# Selected configuration interaction with a rigorous bound on everything left out: 4 electrons in 5 orbitals of ZnCH₂ with its Zn–C bond stretched to 2.15 Å

ZnCH₂, with its Zn–C bond stretched from 1.80 to 2.15 Å. It lies in the yz plane. We keep 4 electrons in 5 localized ROHF/def2-SVP orbitals of the triplet, and freeze the other 34. Filled in the mean field: 1 = σ(Zn–C). Half filled: 2 = σ*(Zn–C), 3 = px(C). Empty: 4 = py(Zn), 5 = σ*′(Zn–C). The exchange integrals (pq|pq) listed below are rounded up, to keep the repulsion positive.

H = Σ h_pq E_pq + ½ Σ (pq|rs) (E_pq E_rs − δ_qr E_ps), where E_pq = a†_p↑ a_q↑ + a†_p↓ a_q↓. It is defined by these rounded integrals, in units of 5 millihartree, with h_pq = h_qp and (pq|rs) = (qp|rs) = (rs|pq). Any others are zero.
h11 = −324, h22 = −197, h33 = −269, h44 = −170, h55 = −183, h12 = 34, h15 = 24, h25 = −36
(11|11) = 99, (11|22) = 55, (11|33) = 84, (11|44) = 58, (11|55) = 84, (22|22) = 65, (22|33) = 44, (22|44) = 60, (22|55) = 58, (33|33) = 103, (33|44) = 44, (33|55) = 72, (44|44) = 71, (44|55) = 59, (55|55) = 78
(12|12) = 11, (13|13) = 10, (14|14) = 6, (15|15) = 17, (23|23) = 2, (24|24) = 10, (25|25) = 11, (35|35) = 4, (45|45) = 5
(11|12) = −18, (11|15) = −11, (11|25) = 15, (22|12) = 3, (22|15) = −1, (22|25) = −5, (33|12) = −19, (33|15) = −17, (33|25) = 16, (44|12) = 4, (44|15) = 7, (44|25) = −1, (55|12) = −11, (55|15) = −8, (55|25) = 10
(12|15) = 9, (12|25) = −8, (13|23) = −3, (13|35) = −3, (14|24) = 5, (14|45) = 4, (15|25) = −6, (23|35) = 2, (24|45) = 2

Proved bounds are rounded outwards, and the gaps between them come from the printed numbers. Means, estimates and other approximate numbers below are rounded one at a time, so a list of them can miss its exact total in the last digit, and one that shows as zero may just be small.

Let E be the lowest energy of 4 electrons with total spin 1. Diagonalizing H among a few configurations gives an upper bound, and second-order perturbation theory estimates what the others add. The aim is to turn that estimate into a lower bound, without using any matrix element between two of the others. Write n1 = E_11, T12 = E_12 + E_21 and so on.

## A cheap bound that depends only on the occupations

Let δn = n − (2, 1, 1, 0, 0), and let X_pq be δn_p for p = q and T_pq for p < q. Let W = ½ Σ (pq|rs) X_pq X_rs, summed over p ≤ q and r ≤ s. Then H − W is a one-electron operator, which is h plus the mean field's Hartree potential, less its Hartree energy and the self-interaction ½ Σ (pr|rq) E_pq:
H − W = −762 − 58.5 δn1 − 27.5 δn2 − 13.5 δn3 + 4 δn4 + 57.5 δn5 − 8.5 T12 − 3 T15 − 4 T25
Completing the square on each T in W leaves a screened repulsion between the δn alone. Rounded, with its diagonal lowered until an exact Cholesky factorization shows that W − W′ is a sum of squares, it is
W′ = 33 δn1² + 30 δn2² + 33.5 δn3² + 33 δn4² + 32 δn5² + 62 δn1 δn2 + 53 δn1 δn3 + 63 δn1 δn4 + 65 δn1 δn5 + 50 δn2 δn3 + 61 δn2 δn4 + 62 δn2 δn5 + 51 δn3 δn4 + 52 δn3 δn5 + 62 δn4 δn5
Squaring a_p ± a_q and its adjoint shows that ±T_pq is at most n_p + n_q, at most 4 − n_p − n_q, and so at most 2. Bound each T in H − W by the first of these if the mean field puts fewer than two electrons in p and q, by the second if it puts more, and otherwise by 2. Then H ≥ M, where
M = −780.5 − 50 δn1 − 23 δn2 − 13.5 δn3 + 4 δn4 + 53.5 δn5 + W′

From here on, write the occupations in a row, and measure energies from that of the mean-field determinant 21100, which is −716. M is −64.5 there, so it is a poor bound by itself. But it is positive for most occupations, and only seven of the 35 ways to occupy the orbitals with this spin have M ≤ 0:
21100: −64.5, 21010: −31.5, 20110: −35.5, 12100: −36.5, 12010: −2.5, 11200: −14.5, 11110: −7.5

## Completing the square on the coupling

Let P project on some chosen occupations, with all their spin couplings, and Q on the rest. Take an energy L below the M of all the rest, and let D = Q (M − L) Q and C = Q H P. Then
H − L = (D + C)† D⁻¹ (D + C) + Q (H − M) Q + [P (H − L) P − C† D⁻¹ C].
The first two terms are nonnegative, so E ≥ L whenever the small matrix in brackets is. That matrix is second-order perturbation theory, with M in its denominators in place of the true energies. In each round below, the matrix in brackets was checked to be positive in exact arithmetic, and the upper bound, which is the lowest eigenvalue of PHP rounded up, was checked too. We stop if the two bounds differ by less than 1 millihartree plus 12% of the upper bound's size. Start with P as the occupations just listed.

## Round 1

P has nine states. The upper bound is 0.00, and the highest L that works is −9.22. The lowest eigenvector x of the matrix in brackets has its main weights of about 0.95 on 21100 and 0.05 on 12100.
For the main occupations outside P, the table shows the length v of the part of Hx that has them, the mean energy H̄ of that part, and how much it lowers the energy of x in perturbation theory and in the bound. The table has up to ten of them, those for which its last column is largest.

| occupations | v | H̄ | M | v²/(H̄ − L) | v²/(M − L) |
| --- | --- | --- | --- | --- | --- |
| 20101 | 2.70 | 92.0 | 12 | 0.07 | 0.34 |
| 11101 | 16.38 | 123.0 | 39 | 2.03 | 5.56 |
| 10120 | 7.03 | 126.0 | 25.5 | 0.37 | 1.42 |
| 10102 | 3.49 | 200.0 | 114.5 | 0.06 | 0.10 |
| 02101 | 12.23 | 194.0 | 68 | 0.74 | 1.94 |
| 01120 | 6.93 | 221.0 | 55.5 | 0.21 | 0.74 |
| 01102 | 15.31 | 249.0 | 142.5 | 0.91 | 1.54 |

Summed over everything outside P, with unrounded values, the energy of x is lowered by about 4.38 in perturbation theory and by 11.66 in the bound.
In the table, the difference is largest for 11101, 10120 and 02101, so move those into P.

## Round 2

P has 14 states. The upper bound is −1.76, and the highest L that works is −5.78. The lowest eigenvector x of the matrix in brackets has its main weights of about 0.96 on 21100 and 0.02 on 11101.

| occupations | v | H̄ | M | v²/(H̄ − L) | v²/(M − L) |
| --- | --- | --- | --- | --- | --- |
| 20101 | 3.78 | 92.0 | 12 | 0.15 | 0.80 |
| 10102 | 4.94 | 200.0 | 114.5 | 0.12 | 0.20 |
| 01120 | 8.06 | 221.0 | 55.5 | 0.29 | 1.06 |
| 01102 | 18.30 | 249.0 | 142.5 | 1.31 | 2.26 |
| 00121 | 2.78 | 264.0 | 128 | 0.03 | 0.06 |

Summed over everything outside P, with unrounded values, the energy of x is lowered by about 1.89 in perturbation theory and by 4.38 in the bound.
In the table, the difference is largest for 20101, 01120 and 01102, so move those into P.

## Round 3

P has 17 states. The upper bound is −3.34, and the highest L that works is −3.70. The lowest eigenvector x of the matrix in brackets has its main weights of about 0.97 on 21100.

Summed over everything outside P, with unrounded values, the energy of x is lowered by about 0.21 in perturbation theory and by 0.37 in the bound.
The two bounds are now close, so stop here.

## Result

So −719.70 ≤ E ≤ −719.34 is proved for this Hamiltonian. The window is 0.36 wide (about 1.8 millihartree), against the 3.34 by which the upper bound lies below the mean-field determinant. Diagonalizing in floating point gives E ≈ −719.54, which isn't part of the proof.

# The same method for 4 electrons in 5 orbitals of ZnCH₂ with its Zn–C bond stretched to 3.80 Å

ZnCH₂, with its Zn–C bond stretched from 1.80 to 3.80 Å. It lies in the yz plane. We keep 4 electrons in 5 localized ROHF/def2-SVP orbitals of the triplet, and freeze the other 34. Filled in the mean field: 1 = s(Zn). Half filled: 2 = sp(C), 3 = px(C). Empty: 4 = py(Zn), 5 = pz(Zn). The exchange integrals (pq|pq) listed below are rounded up, to keep the repulsion positive.

H = Σ h_pq E_pq + ½ Σ (pq|rs) (E_pq E_rs − δ_qr E_ps), where E_pq = a†_p↑ a_q↑ + a†_p↓ a_q↓. It is defined by these rounded integrals, in units of 5 millihartree, with h_pq = h_qp and (pq|rs) = (qp|rs) = (rs|pq). Any others are zero.
h11 = −177, h22 = −255, h33 = −229, h44 = −132, h55 = −140, h12 = −9, h15 = −13, h25 = 5
(11|11) = 62, (11|22) = 31, (11|33) = 28, (11|44) = 64, (11|55) = 62, (22|22) = 122, (22|33) = 101, (22|44) = 30, (22|55) = 37, (33|33) = 111, (33|44) = 27, (33|55) = 32, (44|44) = 72, (44|55) = 62, (55|55) = 69
(12|12) = 1, (13|13) = 1, (14|14) = 15, (15|15) = 14, (23|23) = 10, (24|24) = 1, (25|25) = 2, (35|35) = 1, (45|45) = 5
(11|12) = −2, (11|15) = 1, (11|25) = 2, (22|12) = 7, (22|15) = 7, (22|25) = −10, (33|12) = 5, (33|15) = 6, (33|25) = −9, (44|12) = −3, (44|15) = 1, (44|25) = 2, (55|12) = −2, (55|15) = 2, (55|25) = 2
(12|15) = 1, (12|25) = −1, (13|23) = 1, (14|24) = −1, (15|25) = −1, (23|35) = −1

Let E be the lowest energy of 4 electrons with total spin 1.

## A cheap bound that depends only on the occupations

Let δn = n − (2, 1, 1, 0, 0), and let X_pq be δn_p for p = q and T_pq for p < q. Let W = ½ Σ (pq|rs) X_pq X_rs, summed over p ≤ q and r ≤ s. Then H − W is a one-electron operator, which is h plus the mean field's Hartree potential, less its Hartree energy and the self-interaction ½ Σ (pr|rq) E_pq:
H − W = −601 − 40.5 δn1 − 38 δn2 − 22.5 δn3 + 6.5 δn4 + 7.5 δn5 − 3 T12 + T15 − 6 T25
Completing the square on each T in W leaves a screened repulsion between the δn alone. Rounded, with its diagonal lowered until an exact Cholesky factorization shows that W − W′ is a sum of squares, it is
W′ = 28 δn1² + 31.5 δn2² + 34.5 δn3² + 30 δn4² + 31.5 δn5² + 45 δn1 δn2 + 38 δn1 δn3 + 57 δn1 δn4 + 57 δn1 δn5 + 54 δn2 δn3 + 48 δn2 δn4 + 51 δn2 δn5 + 38 δn3 δn4 + 42 δn3 δn5 + 55 δn4 δn5
Squaring a_p ± a_q and its adjoint shows that ±T_pq is at most n_p + n_q, at most 4 − n_p − n_q, and so at most 2. Bound each T in H − W by the first of these if the mean field puts fewer than two electrons in p and q, by the second if it puts more, and otherwise by 2. Then H ≥ M, where
M = −612 − 37.5 δn1 − 41 δn2 − 22.5 δn3 + 6.5 δn4 + 1.5 δn5 + W′

From here on, write the occupations in a row, and measure energies from that of the mean-field determinant 21100, which is −569. M is −43 there, so it is a poor bound by itself. But it is positive for most occupations, and only six of the 35 ways to occupy the orbitals with this spin have M ≤ 0:
21100: −43, 12100: −32, 12010: −1.5, 12001: −6, 11200: −3.5, 11101: −1.5

## Completing the square on the coupling

In each round below, the matrix in brackets was checked to be positive in exact arithmetic, and the upper bound, which is the lowest eigenvalue of PHP rounded up, was checked too. Start with P as the occupations just listed.

## Round 1

P has eight states. The upper bound is −0.12, and the highest L that works is −7.84. The lowest eigenvector x of the matrix in brackets has its main weights of about 1.00 on 21100.

| occupations | v | H̄ | M | v²/(H̄ − L) | v²/(M − L) |
| --- | --- | --- | --- | --- | --- |
| 20101 | 0.41 | 104.0 | 11.5 | 0.00 | 0.01 |
| 10120 | 1.01 | 165.0 | 63 | 0.01 | 0.01 |
| 10102 | 1.00 | 152.0 | 53 | 0.01 | 0.02 |
| 02101 | 0.82 | 107.0 | 14.5 | 0.01 | 0.03 |
| 01120 | 15.00 | 97.0 | 49 | 2.15 | 3.96 |
| 01102 | 13.97 | 100.0 | 45 | 1.81 | 3.69 |
| 00121 | 0.05 | 212.0 | 93.5 | 0.00 | 0.00 |

Summed over everything outside P, with unrounded values, the energy of x is lowered by about 3.98 in perturbation theory and by 7.72 in the bound.
In the table, the difference is largest for 01120 and 01102, so move those into P.

## Round 2

P has ten states. The upper bound is −4.02, and the highest L that works is −4.51. The lowest eigenvector x of the matrix in brackets has its main weights of about 0.96 on 21100, 0.02 on 01120 and 0.02 on 01102.

Summed over everything outside P, with unrounded values, the energy of x is lowered by about 0.12 in perturbation theory and by 0.53 in the bound.
The two bounds are now close, so stop here.

## Result

So −573.51 ≤ E ≤ −573.02 is proved for this Hamiltonian. The window is 0.49 wide (about 2.4 millihartree), against the 4.02 by which the upper bound lies below the mean-field determinant. Diagonalizing in floating point gives E ≈ −573.13, which isn't part of the proof.

# The same method for one C–C σ bond and one C–H σ bond of glycolonitrile with its C2–C3 bond stretched to 2.40 Å

Glycolonitrile (C₂H₃NO, SMILES OCC#N, with its heavy atoms numbered from the left), with its C2–C3 bond stretched from 1.45 to 2.40 Å. Bond lengths in Å: C2–H6 1.10. We keep 4 electrons in 4 localized RHF/6-31G orbitals, and freeze the other 26. Filled in the mean field: 1 = σ(C2–H6), 2 = σ(C2–C3). Empty: 3 = σ*(C2–C3), 4 = σ*(C2–H6). The exchange integrals (pq|pq) listed below are rounded up, to keep the repulsion positive.

H = Σ h_pq E_pq + ½ Σ (pq|rs) (E_pq E_rs − δ_qr E_ps), where E_pq = a†_p↑ a_q↑ + a†_p↓ a_q↓. It is defined by these rounded integrals, in units of 10 millihartree, with h_pq = h_qp and (pq|rs) = (qp|rs) = (rs|pq). Any others are zero.
h11 = −209, h22 = −162, h33 = −147, h44 = −117, h12 = −4, h13 = −4, h14 = −10, h23 = −10, h24 = −3, h34 = −8
(11|11) = 70, (11|22) = 29, (11|33) = 45, (11|44) = 64, (22|22) = 53, (22|33) = 41, (22|44) = 28, (33|33) = 52, (33|44) = 42, (44|44) = 63
(12|12) = 2, (13|13) = 4, (14|14) = 16, (23|23) = 12, (24|24) = 1, (34|34) = 3
(11|12) = −1, (11|13) = −1, (11|14) = 2, (11|23) = 10, (11|24) = 3, (22|12) = 2, (22|13) = 2, (22|14) = 4, (22|23) = −8, (22|24) = −1, (22|34) = 2, (33|12) = 1, (33|13) = 1, (33|14) = 10, (33|23) = 6, (44|12) = −1, (44|13) = −1, (44|14) = −2, (44|23) = 9, (44|24) = 3, (44|34) = −1
(12|13) = 2, (12|14) = 2, (12|34) = 1, (13|14) = 1, (13|24) = 1, (13|34) = 3, (14|23) = 3, (14|24) = −1, (23|24) = 1, (23|34) = −1, (24|34) = 1

Let E be the lowest energy of 4 electrons with total spin 0.

## A cheap bound that depends only on the occupations

Let δn = n − (2, 2, 0, 0), and let X_pq be δn_p for p = q and T_pq for p < q. Let W = ½ Σ (pq|rs) X_pq X_rs, summed over p ≤ q and r ≤ s. Then H − W is a one-electron operator, which is h plus the mean field's Hartree potential, less its Hartree energy and the self-interaction ½ Σ (pr|rq) E_pq:
H − W = −540 − 57 δn1 − 32 δn2 − 10.5 δn3 + 25.5 δn4 − 2 T12 − 2 T13 + 0.5 T14 − 6.5 T23 − 0.5 T24 − 4.5 T34
Completing the square on each T in W leaves a screened repulsion between the δn alone. Rounded, with its diagonal lowered until an exact Cholesky factorization shows that W − W′ is a sum of squares, it is
W′ = 23 δn1² + 21.5 δn2² + 21.5 δn3² + 21 δn4² + 37 δn1 δn2 + 41 δn1 δn3 + 44 δn1 δn4 + 42 δn2 δn3 + 37 δn2 δn4 + 40 δn3 δn4
Squaring a_p ± a_q and its adjoint shows that ±T_pq is at most n_p + n_q, at most 4 − n_p − n_q, and so at most 2. Bound each T in H − W by the first of these if the mean field puts fewer than two electrons in p and q, by the second if it puts more, and otherwise by 2. Then H ≥ M, where
M = −559 − 55 δn1 − 30 δn2 − 15 δn3 + 21 δn4 + W′

From here on, write the occupations in a row, and measure energies from that of the mean-field determinant 2200, which is −507. M is −52 there, so it is a poor bound by itself. But it is positive for most occupations, and only four of the 19 ways to occupy the orbitals with this spin have M ≤ 0:
2200: −52, 2110: −36, 2020: −18, 1210: −8.5

## Completing the square on the coupling

In each round below, the matrix in brackets was checked to be positive in exact arithmetic, and the upper bound, which is the lowest eigenvalue of PHP rounded up, was checked too. Start with P as the occupations just listed.

## Round 1

P has four states. The upper bound is −1.77, and the highest L that works is −5.58. The lowest eigenvector x of the matrix in brackets has its main weights of about 0.97 on 2200 and 0.03 on 2020.

| occupations | v | H̄ | M | v²/(H̄ − L) | v²/(M − L) |
| --- | --- | --- | --- | --- | --- |
| 2011 | 3.46 | 138.0 | 24.5 | 0.08 | 0.40 |
| 1120 | 1.03 | 81.0 | 4.5 | 0.01 | 0.11 |
| 1111 | 5.07 | 135.4 | 39 | 0.18 | 0.58 |
| 1102 | 1.36 | 163.0 | 78.5 | 0.01 | 0.02 |
| 1021 | 1.68 | 186.0 | 56 | 0.01 | 0.05 |
| 0220 | 3.41 | 134.0 | 42 | 0.08 | 0.24 |
| 0211 | 1.54 | 142.0 | 68.5 | 0.02 | 0.03 |
| 0202 | 15.72 | 175.0 | 100 | 1.37 | 2.34 |
| 0112 | 1.36 | 216.0 | 114 | 0.01 | 0.02 |
| 0022 | 2.60 | 256.0 | 130 | 0.03 | 0.05 |

Summed over everything outside P, with unrounded values, the energy of x is lowered by about 1.81 in perturbation theory and by 3.85 in the bound.
In the table, the difference is largest for 2011, 1111 and 0202, so move those into P.

## Round 2

P has eight states. The upper bound is −3.40, and the highest L that works is −4.03. The lowest eigenvector x of the matrix in brackets has its main weights of about 0.96 on 2200 and 0.02 on 2020.

| occupations | v | H̄ | M | v²/(H̄ − L) | v²/(M − L) |
| --- | --- | --- | --- | --- | --- |
| 2101 | 0.61 | 77.0 | 4.5 | 0.00 | 0.04 |
| 2002 | 0.98 | 212.0 | 72 | 0.00 | 0.01 |
| 1201 | 0.79 | 101.0 | 24 | 0.01 | 0.02 |
| 1120 | 0.75 | 81.0 | 4.5 | 0.01 | 0.07 |
| 1102 | 1.49 | 163.0 | 78.5 | 0.01 | 0.03 |
| 1021 | 2.44 | 186.0 | 56 | 0.03 | 0.10 |
| 0220 | 3.22 | 134.0 | 42 | 0.08 | 0.23 |
| 0211 | 2.20 | 142.0 | 68.5 | 0.03 | 0.07 |
| 0112 | 1.47 | 216.0 | 114 | 0.01 | 0.02 |
| 0022 | 3.71 | 256.0 | 130 | 0.05 | 0.10 |

Summed over everything outside P, with unrounded values, the energy of x is lowered by about 0.24 in perturbation theory and by 0.69 in the bound.
In the table, the difference is largest for 2101, 1120, 1021, 0220, 0211 and 0022, so move those into P.

## Round 3

P has 14 states. The upper bound is −3.59, and the highest L that works is −3.69. The lowest eigenvector x of the matrix in brackets has its main weights of about 0.96 on 2200 and 0.02 on 2020.

Summed over everything outside P, with unrounded values, the energy of x is lowered by about 0.04 in perturbation theory and by 0.10 in the bound.
The two bounds are now close, so stop here.

## Result

So −510.69 ≤ E ≤ −510.59 is proved for this Hamiltonian. The window is 0.10 wide (about 1.0 millihartree), against the 3.59 by which the upper bound lies below the mean-field determinant. Diagonalizing in floating point gives E ≈ −510.63, which isn't part of the proof.